A particle in a decomino

· A B · ·
· C D E ·
F G H I J

A to J are unit squares. Bound the lowest eigenvalue λ of the continuum −∇² in the lettered region, with ψ = 0 on its walls. Then bound the probabilities of some well-occupied squares.

Bounds, including those on probabilities, are rounded outwards (lower ones down, upper ones up). Gaps and the probabilities' ranges come from the printed bounds.

Enlarging the region lowers λ, so the enclosing 5×3 box gives λ ≥ π²(1/25 + 1/9) ≥ 1.491. Rounding it into a disc of the same area 10 also lowers it (Faber–Krahn), so λ ≥ 2.4048²π/10 ≥ 1.816. Along a wall-to-wall chord of length ℓ, the kinetic energy is at least π²/ℓ² per unit probability. Summed over the axis-parallel chords through a point, 1/ℓ² is 1/25 + 1/9 = 34/225 in G and H; 1/9 + 1/9 = 2/9 in C and D; 1/25 + 1/4 = 29/100 in I; 1/9 + 1/4 = 13/36 in A, B and E; 1/25 + 1 = 26/25 in F and J. So λ ≥ 34π²/225 ≥ 1.491.

The inscribed 2×3 rectangle ABCDGH gives λ ≤ 13π²/36 ≤ 3.565. A better trial state mixes the normalized ground states of three rectangles, each extended by zero: u₁ on ABCDGH (2×3, level 3.565), u₂ on CDEGHI (3×2, level 3.565) and u₃ on FGHIJ (5×1, level 10.27). Where they overlap, (∫uᵢuⱼ, ∫∇uᵢ·∇uⱼ) is (0.656, 1.44) for u₁u₂; (0.264, 0.394) for u₁u₃; (0.543, 1.56) for u₂u₃. These are rounded to the safe side, and ψ = 10u₁ + 10u₂ + u₃ has ∫ψ² ≥ 348.34 and ∫|∇ψ|² ≤ 1050.35, so λ ≤ 3.016.

Hersch's method gives each shared edge its own number p, and adds p∫ψ² over that edge to the energy on one side and −p∫ψ² on the other, which changes nothing in total. Each square then separates into intervals with these Robin coefficients at their ends (∞ at walls), and λ is at least the lowest square's level. The table gives each interval's two coefficients and its ground state, with rounded constants and coordinates measured within the square, and adds up the exact levels, each rounded down.

square | x ends: ground state | y ends: ground state | level ≥
A | (∞, −0.4): sin(1.26x) | (−0.67, ∞): sin(0.963(1−y)) | 1.598 + 0.927 = 2.525
B | (0.4, ∞): sin(1.79(1−x)) | (−1.22, ∞): sinh(0.831(1−y)) | 3.206 − 0.690 = 2.516
C | (∞, −0.36): sin(1.30x) | (0.26, 0.67): cos(0.912y − 0.28) | 1.692 + 0.831 = 2.523
D | (0.36, 1.07): cos(1.09x − 0.32) | (0.4, 1.22): cos(1.15y − 0.33) | 1.194 + 1.322 = 2.516
E | (−1.07, ∞): sinh(0.461(1−x)) | (0.14, ∞): sin(1.66(1−y)) | −0.213 + 2.739 = 2.526
F | (∞, −2.73): sinh(2.71x) | (∞, ∞): sin(πy) | −7.321 + 9.869 = 2.548
G | (2.73, −0.44): sin(0.779x + 0.28) | (∞, −0.26): sin(1.39y) | 0.606 + 1.918 = 2.524
H | (0.44, 0.57): cos(0.963x − 0.43) | (∞, −0.4): sin(1.26y) | 0.927 + 1.598 = 2.525
I | (−0.57, 2.73): sin(0.590(1−x) + 0.21) | (∞, −0.14): sin(1.48y) | 0.347 + 2.179 = 2.526
J | (−2.73, ∞): sinh(2.71(1−x)) | (∞, ∞): sin(πy) | −7.321 + 9.869 = 2.548

Hence λ ≥ 2.516, set by B and D. Subdividing tightens this. Each row below uses the optimal p on its grid for the lower bound, and Rayleigh–Ritz with piecewise biquadratic functions for the upper one. Graded parts grow as 1:3:5:… from both ends.

parts per side | numbers p | functions | lower | upper | gap/upper | time
1 | 12 | 25 | 2.521 | 2.699 | 6.6% | 8 ms
2 equal | 64 | 129 | 2.584 | 2.675 | 3.4% | 20 ms
4 equal | 288 | 577 | 2.624 | 2.667 | 1.6% | 40 ms
8 equal | 1216 | 2433 | 2.645 | 2.664 | 0.71% | 0.1 s
8 graded | 1216 | 2433 | 2.6526 | 2.6622 | 0.36% | 0.1 s
16 graded | 4992 | 9985 | 2.6591 | 2.6619 | 0.11% | 0.6 s

The certificate's 2.516 closes 83% of the gap between Faber–Krahn's 1.816 and the upper bound 2.6619.

Add a potential ±v where the ground state has probability P. As a trial state it gives λ(±v) ≤ λ ± vP, so with λ ≤ 2.6619, Hersch's lower bounds on λ(+v) and λ(−v) confine P.

place | v | λ(+v) ≥ | λ(−v) ≥ | proved range of P | best trial state
D | 0.5 | 2.8309 | 2.4739 | 33.8% to 37.6% | 35.7%
H | 0.5 | 2.7409 | 2.5653 | 15.8% to 19.4% | 17.6%
C | 0.5 | 2.7399 | 2.5660 | 15.6% to 19.2% | 17.4%
G | 0.5 | 2.6946 | 2.6155 | 6.5% to 9.3% | 7.9%